Boundary terms in a cluster bound for the ionic t–V model on a two-dimensional net with four-rings and four sites per cell at n = 3/4

Spinless fermions move on an infinite two-dimensional lattice with sites A, B, C and D in each cell. Each cell's bonds, with the far end's cell offset in brackets, are of three types:
  α: A–B, A–B(1,0)
  β: B–D, D–B(1,0), D–B(0,1), D–B(1,1)
  γ: C–D, C–D(1,0)
Coordination numbers are 2 for A and C, and 6 for B and D.

  H = Σ_bonds [−t T_ij + V n_i n_j] + Σ_sites ε n_i,

with T_ij = c†_i c_j + h.c. and n_i = c†_i c_i. Here t = 1 and V = 2; ε = −0.5 on A and D; ε = 0.5 on B and C. There are n = 3/4 fermions per site, or 3 per cell, and e is the ground-state energy per site.

Take the cluster A00 B00 C00 D00 B10 D10 B11, with sites numbered 1 to 7 in that order. Sites are named by position, so B10 is site B of cell (1,0). Which equalities between the means of equivalent operators raise its lower bound on e most, once the weights of H's own terms are optimized?

Bounds are rounded outwards (lower ones down, upper ones up). Gaps and percentages come from the printed numbers.

Averaging a ground state over the lattice's symmetries keeps its energy and gives equivalent terms equal means. So if a cluster operator h has the same total coefficient, for each type of term, as one cell of H − μ Σ n_i, then 4e − 3μ = ⟨h⟩, which is at least the lowest level λ of h over all sectors of particle number. Each bound has its own best μ, and a cluster's means refer to a mixture of the lowest states of h with the right density. The cluster has the bonds α 12 15, β 24 45 47 56 67, γ 34 36. Equal weights give
  h = −(T_12 + T_15 + T_34 + T_36) − 0.8(T_24 + T_45 + T_47 + T_56 + T_67) + 2(n_1 n_2 + n_1 n_5 + n_3 n_4 + n_3 n_6) + 1.6(n_2 n_4 + n_4 n_5 + n_4 n_7 + n_5 n_6 + n_6 n_7) − 0.5 n_1 + (1/6)(n_2 + n_5 + n_7) + 0.5 n_3 − 0.25(n_4 + n_6) − μ[(n_1 + n_3) + (1/3)(n_2 + n_5 + n_7) + 0.5(n_4 + n_6)],
and e ≥ 0.53965 at μ ≈ 9.55. The largest sector has 35 states. Some of the means that should agree are (uncertified)
  n_2 0.243, n_5 0.113, n_7 0.421;
  n_4 0.718, n_6 0.823;
  T_12 0.151, T_15 0.167;
  n_1 n_2 0.232, n_1 n_5 0.105;
  T_24 0.651, T_45 0.197, T_47 0.447, T_56 0.432, T_67 0.457;
  n_2 n_4 0.035, n_4 n_5 0.050, n_4 n_7 0.205, n_5 n_6 0.031, n_6 n_7 0.268;
  T_34 0.101, T_36 0.073;
  n_3 n_4 0.706, n_3 n_6 0.811.
The optimized weights, at μ = 10.79, round to
  h = −T_12 − T_15 − 1.09 T_24 − 1.08 T_45 − 1.07 T_47 − 0.41 T_56 − 0.35 T_67 − 1.08 T_34 − 0.92 T_36 + 1.49 n_1 n_2 + 2.51 n_1 n_5 + 1.15 n_2 n_4 + 3.13 n_4 n_5 + 2.75 n_4 n_7 + 0.57 n_5 n_6 + 0.4 n_6 n_7 + 2.71 n_3 n_4 + 1.29 n_3 n_6 − 11.29 n_1 − 2.66 n_2 − 5.14 n_5 − 2.49 n_7 − 10.29 n_3 − 8.99 n_4 − 2.3 n_6.
With 0, 1, 2, … fermions the lowest levels are about 0.00, −11.63, −22.63, −28.93, −29.935, −29.936, −29.934, −27.16. The proved minimum gives e ≥ [−29.93613 + 10.79 × 3]/4 ≥ 0.60846. A separate certificate, not shown, has less rounded coefficients, and its own minimum over all particle numbers gives 0.60872.

Upper bounds come from trial states. Uncorrelated sites, filled at random so as to minimize just the on-site terms, have energy 1.875. A Hartree–Fock state with about equal densities on equivalent sites gives e ≤ 0.70350. Separate strips holding 7/8 of the bonds, in matrix-product states of bond dimension 20, give e ≤ 0.74589. A gap is the distance from a lower bound to 0.70350, relative to the energy 1.875 − 0.70350 = 1.17150 gained over the uncorrelated sites.

If operators F and G are equivalent in the lattice, a multiple of F − G may be added to h, and the best one forces ⟨F⟩ = ⟨G⟩. For the five types of operator whose means disagree most, among simple ones on up to three orbitals, imposing just the most violated relation gives
  n_7 T_45 − n_7 T_56, with mean 0.035: e ≥ 0.61005;
  n_7 T_24 − n_2 T_47, with mean 0.014: e ≥ 0.60914;
  n_4 T_56 − n_6 T_45, with mean 0.012: e ≥ 0.60907;
  n_5 n_6 n_7 − n_4 n_5 n_7, with mean 0.011: e ≥ 0.61070;
  n_6 T_35 − n_4 T_37, with mean 0.007: e ≥ 0.60874.
Each step below makes such trials and keeps the best, reoptimizing all coefficients. An arrow is a translation, and ~ another symmetry.
step | F | G | their sites | ⟨F⟩, ⟨G⟩ before | both after | lower bound | its rise as a share of the starting gap
1 | n_5 n_6 n_7 | n_4 n_5 n_7 | B10 D10 B11 ~ D00 B10 B11 | 0.030, 0.019 | 0.022 | 0.61070 | 2.1%
2 | n_7 T_24 | n_2 T_47 | B11 B00 D00 ~ B00 D00 B11 | 0.113, 0.087 | 0.106 | 0.61244 | 1.8%
3 | n_5 T_24 | n_2 T_45 | B10 B00 D00 ~ B00 D00 B10 | 0.108, 0.087 | 0.094 | 0.61402 | 1.7%
4 | n_6 T_57 | n_4 T_57 | D10 B10 B11 ~ D00 B10 B11 | 0.035, 0.031 | 0.028 | 0.61453 | 0.5%
5 | n_7 T_45 | n_5 T_67 | B11 D00 B10 ~ B10 D10 B11 | 0.057, 0.053 | 0.055 | 0.61468 | 0.2%
6 | T_35 | T_37 | C00 B10 ~ C00 B11 | −0.093, −0.100 | −0.096 | 0.61470 | 0.02%
7 | n_6 T_45 | n_6 T_47 | D10 D00 B10 ~ D10 D00 B11 | 0.351, 0.347 | 0.349 | 0.61472 | 0.02%

At step 4 the largest mismatch, 0.005 between T_35 and T_37, would have gained 0.00001, against 0.00051 for the one kept.

Optimizing the weights of H's terms imposes 15 relations and gives 0.60872. Whole families add to that:
family | more relations | lower bound | share of that gap closed
+ n_k T_ij | 25 | 0.61485 | 6.5%
+ n_k n_i n_j | 6 | 0.61073 | 2.1%
+ the families on up to two orbitals together | 2 | 0.60873 | 0.01%
+ the families on up to three orbitals together | 33 | 0.61486 | 6.5%
The single families' largest mismatches at the optimized weights are n_7 T_45 0.076 against n_7 T_56 0.041; n_5 n_6 n_7 0.030 against n_4 n_5 n_7 0.019.
The families T_ij and n_i n_j, with two relations in all, gain next to nothing alone and have no row. The last row took 0.2 s from a warm start, and the seven chosen relations reach 98% of its gain over their starting point.

The gap 0.08864 of the best bound splits among the terms of H by the difference of their uncertified means:
term | coefficient per site | mean in the bound | in the best trial state | part of the gap
n_i on A | −0.125 | 0.9833 | 0.9866 | −0.0004
n_i on B | 0.125 | 0.1720 | 0.0774 | −0.0118
n_i on C | 0.125 | 0.9938 | 0.9979 | 0.0005
n_i on D | −0.125 | 0.8509 | 0.9381 | −0.0109
T_ij on α bonds | −0.5 | 0.1671 | 0.1541 | 0.0065
n_i n_j on α bonds | 1 | 0.1618 | 0.0704 | −0.0914
T_ij on β bonds | −1 | 0.3869 | 0.2292 | 0.1577
n_i n_j on β bonds | 2 | 0.0937 | 0.0595 | −0.0684
T_ij on γ bonds | −0.5 | 0.0506 | 0.0191 | 0.0158
n_i n_j on γ bonds | 1 | 0.8449 | 0.9360 | 0.0911
These approximate parts add up to 0.0887.

Result: 0.61486 ≤ e ≤ 0.70350, a gap of 7.6%. The lower bound comes from adding the families on up to three orbitals together, by a separate certificate that is not shown.